Is there a complete gap above band 1 of an oblique lattice with plane group p1?

An atom in the infinite continuum has H = −∇² + V with

V = −0.8 cos x + 0.8 cos y − 0.6 sin(x + y).

The coordinates are the phases bᵢ·r of the cell's reciprocal basis, so ∇² = ∂x² + 0.5∂x∂y + 2∂y², with energies in units of ħ²b₁²/2m. Reciprocal vectors G = (h, j) have integer entries, and |G|² = h² + 0.5hj + 2j². Bound Δ = min E₂(k) − max E₁(k), over the whole Brillouin zone of the primitive cell. Γ is the point k = 0.

Bounds are rounded outwards (lower ones down, upper ones up), and squared distances are rounded up. Percentages and bounds on Δ come from the printed numbers, unless marked “before rounding” or “by slope”.

Term by term V ≥ −(0.8×1 + 0.8×1 + 0.6×1) = −2.2, and subdividing the cell proves V ≥ v = −1.92. Treated as separate oscillators (uncertified), the wells give Δ ≈ 1.2.

well at (in units of π) | per primitive cell | V | curvatures κ | quanta √(2κ) | lowest level
(1.85, 0.85) | 1 | −1.91 | 0.756, 3.07 | 1.23, 2.48 | −0.06

Symmetry and time reversal leave 1/2 of the zone, a polygon with corners (4/31, −16/31), (−4/31, 16/31), (19/31, −14/31), (12/31, 14/31) and (12/31, −17/31), where |k|² ≤ 20/31. Plane waves up to a cutoff give upper bounds. On the rest H(k) ≥ d(G) = (|G| − |k|max)² − 1.92. If every d exceeds 0.8, subtracting Σ V|G⟩⟨G|V/(d − 0.8) over them (Schur) gives a lower matrix, whose levels below 0.8 are lower bounds at every k. Where a coarse search puts the edges, the two matrices give:

G² up to | waves | least d | E₁ at (1/2, −1/2) | E₂ at (1/2, 0)
5 | 13 | (√7 − 0.803)² − 1.92 ≈ 1.5 | [−0.383, −0.217] | [0.273, 0.365]
10 | 27 | (√12.5 − 0.803)² − 1.92 ≈ 5.5 | [−0.25247, −0.25159] | [0.3503, 0.3517]
20.5 | 51 | (√22.5 − 0.803)² − 1.92 ≈ 13.6 | [−0.252014, −0.252009] | [0.350984, 0.350987]

With 51 waves, the symmetry points and corners show that Δ ≤ 0.351 + 0.253 = 0.604:

k | levels for V = 0 | E₁ | E₂
Γ | 0, 1 (×2) | [−0.473, −0.472] | [0.705, 0.706]
(1/2, 0) | 1/4 (×2) | [−0.432, −0.431] | [0.350, 0.351]
(0, 1/2) | 1/2 (×2) | [−0.286, −0.285] | [0.503, 0.504]
(1/2, −1/2) | 5/8 (×2) | [−0.253, −0.252] | [0.433, 0.434]
(4/31, −16/31) | 16/31 (×2) | [−0.282, −0.280] | [0.499, 0.500]
(19/31, −14/31) | 20/31 (×3) | [−0.262, −0.261] | [0.449, 0.450]

In between, use that H(k) − |k|² is affine in k. Cut the domain into six cells and freeze the lowest state of each centre. Its energy is at least E₁ and convex in k, so the corners prove E₁ ≤ −0.023:

corners | top Ritz value there
(0, 0), (−4/31, 16/31), (12/31, 14/31) | −0.313, −0.150, −0.105
(4/31, −16/31), (0, 0), (8/31, −1/31) | −0.055, −0.443, −0.412
(4/31, −16/31), (19/31, −14/31), (8/31, −1/31) | −0.114, −0.133, −0.328
(4/31, −16/31), (19/31, −14/31), (12/31, −17/31) | −0.213, −0.170, −0.252
(8/31, −1/31), (0, 0), (12/31, 14/31) | −0.431, −0.408, −0.040
(8/31, −1/31), (19/31, −14/31), (12/31, 14/31) | −0.416, −0.029, −0.023

For E₂, cut the domain afresh, and in each cell add to the lower matrix a large multiple of the projector on the centre's lowest state. That has rank one, so the least eigenvalue μ is still at most E₂. For any point c, μ − |k − c|² is concave in k, so its least value at the corners bounds the whole cell. With rounded entries this gives E₂ ≥ −0.085:

corners | μ there | c | squared distance to c | least difference
(0, 0), (−4/31, 16/31), (12/31, 14/31) | 0.700, 0.379, 0.447 | (0.06, 0.42) | 0.369, 0.046, 0.115 | 0.331
(4/31, −16/31), (0, 0), (8/31, −1/31) | 0.323, 0.694, 0.462 | (0.18, −0.34) | 0.070, 0.233, 0.208 | 0.253
(4/31, −16/31), (19/31, −14/31), (8/31, −1/31) | 0.436, 0.335, 0.464 | (0.4, −0.34) | 0.160, 0.059, 0.188 | 0.276
(4/31, −16/31), (19/31, −14/31), (12/31, −17/31) | 0.494, 0.435, 0.444 | (0.43, −0.48) | 0.099, 0.038, 0.013 | 0.395
(8/31, −1/31), (0, 0), (12/31, 14/31) | 0.472, 0.674, 0.421 | (0.33, 0.23) | 0.153, 0.253, 0.108 | 0.313
(8/31, −1/31), (19/31, −14/31), (12/31, 14/31) | 0.442, 0.288, 0.346 | (0.5, −0.02) | 0.061, 0.361, 0.431 | −0.085

Conversely, E₁ ≥ −0.2520134 at (1/2, −1/2) and E₂ ≤ 0.3509865 at (1/2, 0), so Δ ≤ 0.6029999. The slack is the distance to that, as a share of its size. Now bisect the worst cell repeatedly, each half keeping its parent's bound if that is better. Here the corner values and distances aren't rounded. For comparison, the last column uses only that √(E + 1.92) has slope at most 1 in k, with at least as many cells.

cells | max E₁ ≤ | min E₂ ≥ | Δ ≥ | slack | time | Δ ≥, by slope
3 + 3 | 0.190 | −0.262 | −0.452 | 175% | 17 ms | −4.253
6 + 6 | −0.023 | −0.079 | −0.056 | 109% | 50 ms | −2.745
24 + 24 | −0.183 | 0.338 | 0.521 | 14% | 0.2 s | −0.636
100 + 100 | −0.25167 | 0.35098 | 0.60265 | 0.058% | 0.8 s | 0.144
400 + 100 | −0.2520090 | 0.3509840 | 0.6029930 | 0.0011% | 1.7 s | 0.454

So 0.6029930 ≤ Δ ≤ 0.6029999, and the gap is complete. Before rounding, the cutoff's uncertainty in the two levels behind the upper bound makes up 96% of this interval. Discarding the cells whose bounds rule them out puts the maximum within 0.018 of (1/2, −1/2) and the minimum within 0.0029 of (1/2, 0), up to symmetry, so the gap is indirect. The oscillator estimate is about 2.0 times the gap.

The same proof at other depths gives:

V scaled by | max E₁ | min E₂ | Δ
0.25 | [0.499, 0.500] | [0.331, 0.332] | [−0.169, −0.167]
0.5 | [0.274, 0.275] | [0.372, 0.375] | [0.097, 0.101]
0.75 | [0.020, 0.022] | [0.378, 0.382] | [0.356, 0.362]
1 | [−0.2520134, −0.2520090] | [0.3509840, 0.3509865] | [0.6029930, 0.6029999]

The gap opens between 0.25 and 0.5 times this depth.